Stability against breakup of charges (+4, −1, −1, −1) of masses (2, 1.5, 1, 1)

Four point charges move in continuous three-dimensional space, with H = Σ pᵢ²/2mᵢ + Σᵢ<ⱼ qᵢqⱼ/rᵢⱼ and ħ = 1. Particles 1 to 4 have charges +4, −1, −1, −1 and masses 2, 1.5, 1, 1. E is the bottom of the spectrum, at zero total momentum, with identical particles symmetric in space. Labels such as 12 name groups of particles. Is there a bound state, and by how much?

All bounds are rounded outwards (lower ones down, upper ones up). Percentages come from the printed numbers and, except the first trial function's, are rounded down.

By the HVZ theorem the continuum starts at the lowest breakup into two fragments. A trial energy proves binding only against lower bounds on those. A fragment with no attraction counts as 0, and a pair with attraction −g/r and ν = 1/mᵢ + 1/mⱼ has −g²/(2ν). Triples are bounded below by a verified local energy (Barta) or by their pairs. Upper bounds come from Gaussians or from their own breakups. Rounded outwards:
12: g = 4, ν = 7/6, energy [−6.8572, −6.8571]
13, 14: g = 4, ν = 1.5, energy [−5.3334, −5.3333]
123, 124: [−10.6185, −10.6000], at least 54% below its pair 12
134: [−9.2109, −9.1976], at least 72% below its pair 13

The breakups, up to symmetry, are:
fragments | their charges | energy
123 + 4 | +2, −1 | [−10.6185, −10.6000]
134 + 2 | +2, −1 | [−9.2109, −9.1976]
12 + 34 | +3, −2 | [−6.8572, −6.8571]
13 + 24 | +3, −2 | [−5.3334, −5.3333]
234 + 1 | −3, +4 | 0
The lowest is 123 + 4. If the lowest breakup has oppositely charged fragments, their 1/r tail binds them. Here every breakup is of that type. So the system is bound whatever a trial function gives.

A first trial function is exp(−Σ aᵢⱼrᵢⱼ²), with a₁₂ = 2.8, a₁₃ = a₁₄ = 1.2 and the rest zero. Its kinetic energy is (3/2)Σaν ≈ (3/2)(2.8 × 7/6 + 2 × 1.2 × 1.5) ≈ 10.30. Each ⟨1/r⟩ is √(8/(πΩ)), where Ω is the pair's resistance in a network of conductances aᵢⱼ: Ω₁₂ = 0.3571, Ω₁₃ = Ω₁₄ = 0.8333, Ω₂₃ = Ω₂₄ = 1.190, Ω₃₄ = 1.667. The potential energy is −4 × 2.670 − 8 × 1.748 + 2 × 1.463 + 1.236 ≈ −20.50. The total, about −10.20, is 3.9% short of −10.6185.

Sums of such Gaussians, symmetrized and with every aᵢⱼ locally optimized as a random search adds terms, under a growing cap on their widths, give in ball arithmetic the upper bounds U. Margins are relative, and rounded down.
Gaussians | U | margin below −10.6185 | below −10.6000 (no proof) | seconds
1 | −11.04 | 3.96% | 4.15% | 0.02
3 | −12.51 | 17.8% | 18.0% | 0.07
8 | −12.88 | 21.2% | 21.5% | 0.3
20 | −12.9576 | 22.0% | 22.2% | 1.0
60 | −12.9703 | 22.1% | 22.3% | 2.7
200 | −12.9709 | 22.1% | 22.3% | 12

U first passes −10.6185 with one Gaussian. The system is bound, by at least 2.35. A separate splitting of H into triples gives E ≥ −13.114, so the binding energy is at most 2.52.

In the last trial state (⟨1/r⟩ is rounded so as to raise the energy, and ⟨r⟩ is uncertified):
pairs | qᵢqⱼ | ⟨1/r⟩ | ⟨r⟩ | ⟨r⟩ of the pair alone
12 | −4 | 3.1824 | 0.482 | 0.438
13, 14 | −4 | 2.2359 | 0.695 | 0.563
23, 24 | +1 | 1.6496 | 0.830 | –
34 | +1 | 1.3766 | 0.985 | –